A Landau-level droplet of six spin-polarized fermions at L = 43 with inverse-square repulsion: bounds from smaller clusters

Six spin-polarized fermions in the plane are restricted to one Landau level, with orbitals of angular momentum 0, 1, 2, … and total angular momentum L = 43, which leaves 931 states. A pair of relative angular momentum m (odd) has the energy V_m = 1/m, which is 1/r² in the lowest level, scaled. Bound the least interaction energy E.

Bounds are rounded outwards (lower ones down, upper ones up), the certificate's constant down, and the first term of each S(x) up. Gaps come from the printed numbers.

The energy is Σ V_m n_m, where n_m ≥ 0 is the mean number of pairs with that m, so conditions on the n_m bound it from below. The m of the 15 pairs sum to 6/2 times the part of L that isn't in the centre of mass, so Σ m n_m ≤ 6·43/2 = 129, a mean m ≤ 43/5. The optimum, on the convex hull of V_m, is n₇ = 3 and n₉ = 12, with V₇ = 1/7 and V₉ = 1/9, so E ≥ 3·(1/7) + 12·(1/9) → 1.76.

The guiding-centre structure factor at wave number √x is a mean square. Averaged over directions, that says S(x) = 3 exp(x/2) + Σ n_m L_m(x) ≥ 0, with Laguerre's L_m. With the first term rounded up, that optimum has S(0.4) ≈ 3.67 + 3·(−0.458) + 12·(−0.492) ≈ −3.6. Imposing it at 19 points up to x = 5 gives 2.37, at n₃ ≈ 0.516, n₅ ≈ 9.46, n₁₅ ≈ 2.64 and n₁₇ ≈ 2.38 (rounded afterwards). The rounded certificate is V_m ≥ 0.4308 − 0.0234 m + 0.0746 L_m(0.4) + 0.206 L_m(0.5) for m = 1, 3, …, 43, so E ≥ 15·0.4308 − 0.0234·129 − 0.0746·3.67 − 0.206·3.86 ≥ 2.37.

Clusters give another bound. Let e_k(M) be the least energy of k particles with angular momentum M. Any k of the six have the same energy per pair as the whole, and a mean internal M ≤ 43(k − 1)/5, so the lower convex hull of e_k over all M ≤ 43 bounds that energy. Only M near the mean are listed, but the hull also takes in the others, bounded by diagonalization or by the hull for k − 1.
k = 3, mean M ≤ 86/5: for M = 13 to 22, e₃ ≥ 0.55, 0.5452, 0.4305, 0.4305, 0.4269, 0.3541, 0.3541, 0.3525, 0.3007, 0.3007. The hull rests on M = 15 and 18, so E ≥ (15/3)·[(4/15)·0.4305 + (11/15)·0.3541] ≥ 1.87.
k = 4, mean M ≤ 129/5: for M = 21 to 30, e₄ ≥ 1.1829, 1.026, 1.026, 1.0003, 0.9858, 0.8515, 0.8515, 0.836, 0.8281, 0.7266. The hull rests on M = 22 and 26, so E ≥ (15/6)·[(1/20)·1.026 + (19/20)·0.8515] ≥ 2.15.
k = 5, mean M ≤ 172/5: for M = 30 to 39, e₅ ≥ 1.886, 1.886, 1.8474, 1.793, 1.7016, 1.6082, 1.6082, 1.5666, 1.5063, 1.5063. The hull rests on M = 30 and 35, so E ≥ (15/10)·[(3/25)·1.886 + (22/25)·1.6082] ≥ 2.46.

From above, the best single configuration, in the orbitals 0, 1, 9, 10, 11, 12, has n₁, n₃, …, n₁₅ ≈ 1.64, 2.55, 2.65, 2.34, 1.67, 0.65, 0.48, 0.49 and, from all its unrounded n_m, E ≤ 3.81. Diagonalization gives 0.45, 3.77, 2.68, 1.51, 1.21, 1.26, 1.14, 0.93 and E ≤ 2.97.
bound | largest matrix | E ≥ | gap/2.97 | time
pairs | 1 | 1.76 | 41% | –
pairs and S(x) | 1 | 2.37 | 20% | 10 ms
k = 3 | 40 | 1.87 | 37% | 10 ms
k = 4 | 297 | 2.15 | 28% | 90 ms
k = 5 | 918 | 2.46 | 17% | 0.7 s

For L = 40 to 45, the best of these methods, rerun at each L, put E in [2.66, 3.08], [2.59, 3.08], [2.52, 3.04], [2.46, 2.97], [2.39, 2.88], [2.34, 2.55].